The best order of 9 unequal parallel dipoles in a linear harmonic trap

9 classical particles move on the x axis: 4 of kind A (moment q = 2, trap energy 0.5x²), 4 of kind B (moment q = 3, trap energy 0.5x²) and 1 of kind C (moment q = 4, trap energy 0.5x²). A pair at distance r adds qq′/r³. Find the order in the ground state, and enclose its energy E₀.

Bounds, including the cost of other orders, are rounded outwards (lower ones down, upper ones up), and the closest rival's energy down and its slack up. Percentages come from the printed bounds.

Clusters first. Write each trap energy as kx²/2. The k total 9, so Lagrange's identity bounds the trap energy below by Σ_pairs kk′r²/18, and each pair can be minimized alone.
pair | number | energy | best r | minimum
AA | 6 | (1/18)r² + 4/r³ | 2.551 | 0.6025
AB | 16 | (1/18)r² + 6/r³ | 2.766 | 0.7086
AC | 4 | (1/18)r² + 8/r³ | 2.93 | 0.7950
BB | 6 | (1/18)r² + 9/r³ | 3 | 0.8333
BC | 4 | (1/18)r² + 12/r³ | 3.178 | 0.9350
So E₀ ≥ 26.87. The sum of a triple's three such pair energies has the minimum (certified as below) AAA 2.387 (×4), AAB 2.608 (×24), AAC 2.787 (×6), BAB 2.840 (×24), BAC 3.027 (×16), BBB 3.301 (×4), BBC 3.513 (×6). Each pair lies in 7 triples, and dividing the total by 7 gives E₀ ≥ 34.24. The 126 clusters of 4, divided by 21, give 41.38. The 126 clusters of 5, divided by 35, give 48.27.

In a fixed order each pair energy is convex in x′ − x, so it lies above its tangent at trial positions, a constant force 3qq′/r⁴. The particles then decouple. With G the net force on one from the others, minimizing kx²/2 − Gx gives E ≥ E_trial − Σ (kx − G)²/(2k) for that whole order. Take BBBAAAABC at −5.112, −3.558, −2.185, −1.001, 0.049, 1.098, 2.175, 3.432, 5.104. For each later particle, a row gives the distance, the pair energy and the force on that particle.
B₁ | 1.554, 2.39822, 4.6298 | 2.927, 0.3589, 0.3679 | 4.111, 0.08636, 0.063 | 5.161, 0.04365, 0.0254 | 6.21, 0.02505, 0.0121 | 7.287, 0.01551, 0.0064 | 8.544, 0.01443, 0.0051 | 10.216, 0.01125, 0.0033
B₂ | 1.373, 3.47721, 7.5977 | 2.557, 0.35889, 0.4211 | 3.607, 0.12785, 0.1063 | 4.656, 0.05944, 0.0383 | 5.733, 0.03184, 0.0167 | 6.99, 0.02635, 0.0113 | 8.662, 0.01846, 0.0064
B₃ | 1.184, 3.6149, 9.1594 | 2.234, 0.53815, 0.7227 | 3.283, 0.16957, 0.1549 | 4.36, 0.07239, 0.0498 | 5.617, 0.05078, 0.0271 | 7.289, 0.03099, 0.0128
A₄ | 1.05, 3.45535, 9.8724 | 2.099, 0.43254, 0.6182 | 3.176, 0.12486, 0.1179 | 4.433, 0.06887, 0.0466 | 6.105, 0.03516, 0.0173
A₅ | 1.049, 3.46524, 9.9101 | 2.126, 0.41627, 0.5874 | 3.383, 0.15497, 0.1374 | 5.055, 0.06193, 0.0368
A₆ | 1.077, 3.20194, 8.919 | 2.334, 0.4719, 0.6066 | 4.006, 0.12444, 0.0932
A₇ | 1.257, 3.02096, 7.2099 | 2.929, 0.31837, 0.3261
B₈ | 1.672, 2.56728, 4.6064
particle | G | kx | slack
B₁ | −5.113 | −5.112 | 5.0×10⁻⁷
B₂ | −3.568 | −3.558 | 5.0×10⁻⁵
B₃ | −2.1611 | −2.185 | 0.00029
A₄ | −1.0289 | −1.001 | 0.00039
A₅ | 0.0551 | 0.049 | 1.9×10⁻⁵
A₆ | 1.1148 | 1.098 | 0.00014
A₇ | 2.1612 | 2.175 | 9.5×10⁻⁵
B₈ | 3.4376 | 3.432 | 1.6×10⁻⁵
C₉ | 5.1023 | 5.104 | 1.4×10⁻⁶
The rows' pair energies sum to 2.95337 + 4.10004 + 4.47678 + 4.11678 + 4.09841 + 3.79828 + 3.33933 + 2.56728, and the trap adds 44.16810. The minimum for BBBAAAABC is therefore in [73.6173, 73.6184].

trial for BBBAAAABC | lower | upper | gap/E₀
equal spacing 1.3 from −5.2, matched to the equilibrium | −55 | 79 | 182%
equilibrium rounded to 0.1 | 56 | 74 | 24%
equilibrium rounded to 0.01 | 73.46 | 73.63 | 0.23%
equilibrium rounded to 0.001 | 73.6173 | 73.6184 | 0.0015%
Measured from the final upper bound, the cluster bounds leave 64%, 53%, 44% and 34%.

The closest rival, BBAAAABBC, taken at −5.015, −3.457, −2.2, −1.123, −0.074, 0.976, 2.159, 3.533, 5.202, has the unbalanced forces 0.005, −0.006, −0.002, −0.01, 0.005, 0.006, 0.002, 0.002, −0.004, so it can't go below its energy less its slack, 73.6405 − 0.0002 = 73.6403. Certifying all 318 orders (up to reflection) at their equilibria, in interval arithmetic, took 0.96 s. The table has the lowest 14 and the highest two.
rank | order | spacings | E, at least
1 | BBBAAAABC | 1.55, 1.37, 1.18, 1.05, 1.05, 1.08, 1.26, 1.67 | 73.61836
2 | BBAAAABBC | 1.56, 1.26, 1.08, 1.05, 1.05, 1.18, 1.37, 1.67 | 73.6405
3 | BBABAAABC | 1.55, 1.26, 1.18, 1.15, 1.05, 1.08, 1.26, 1.67 | 73.943
4 | BBAAABABC | 1.56, 1.26, 1.08, 1.05, 1.15, 1.18, 1.26, 1.67 | 73.952
5 | BBAABAABC | 1.56, 1.26, 1.08, 1.15, 1.15, 1.08, 1.26, 1.67 | 74.062
6 | BBBAAABAC | 1.55, 1.37, 1.18, 1.05, 1.05, 1.18, 1.25, 1.54 | 74.269
7 | BABAAABBC | 1.43, 1.25, 1.18, 1.05, 1.05, 1.18, 1.37, 1.67 | 74.331
8 | BBABAABAC | 1.55, 1.26, 1.18, 1.15, 1.05, 1.18, 1.25, 1.54 | 74.600
9 | BBBAAAACB | 1.55, 1.37, 1.18, 1.05, 1.05, 1.08, 1.34, 1.65 | 74.62
10 | BABAABABC | 1.43, 1.25, 1.18, 1.05, 1.15, 1.18, 1.26, 1.67 | 74.64
11 | BBBAABAAC | 1.55, 1.37, 1.18, 1.05, 1.15, 1.18, 1.14, 1.54 | 74.66
12 | BBAAABBAC | 1.56, 1.25, 1.08, 1.05, 1.15, 1.29, 1.25, 1.53 | 74.69
13 | BABBAAABC | 1.43, 1.25, 1.30, 1.15, 1.05, 1.07, 1.25, 1.67 | 74.72
14 | BBAAAABCB | 1.56, 1.26, 1.08, 1.05, 1.05, 1.18, 1.47, 1.65 | 74.72
317 | AABBBCBAA | 1.28, 1.23, 1.28, 1.25, 1.34, 1.37, 1.23, 1.27 | 83.00
318 | AABBCBBAA | 1.28, 1.23, 1.28, 1.34, 1.34, 1.28, 1.23, 1.28 | 83.13
The first equilibrium's energy is at most 73.61837. So 73.61836 ≤ E₀ ≤ 73.61837, and the ground state is BBBAAAABC. Any inequivalent order costs at least 0.022 more, about 0.030% of E₀.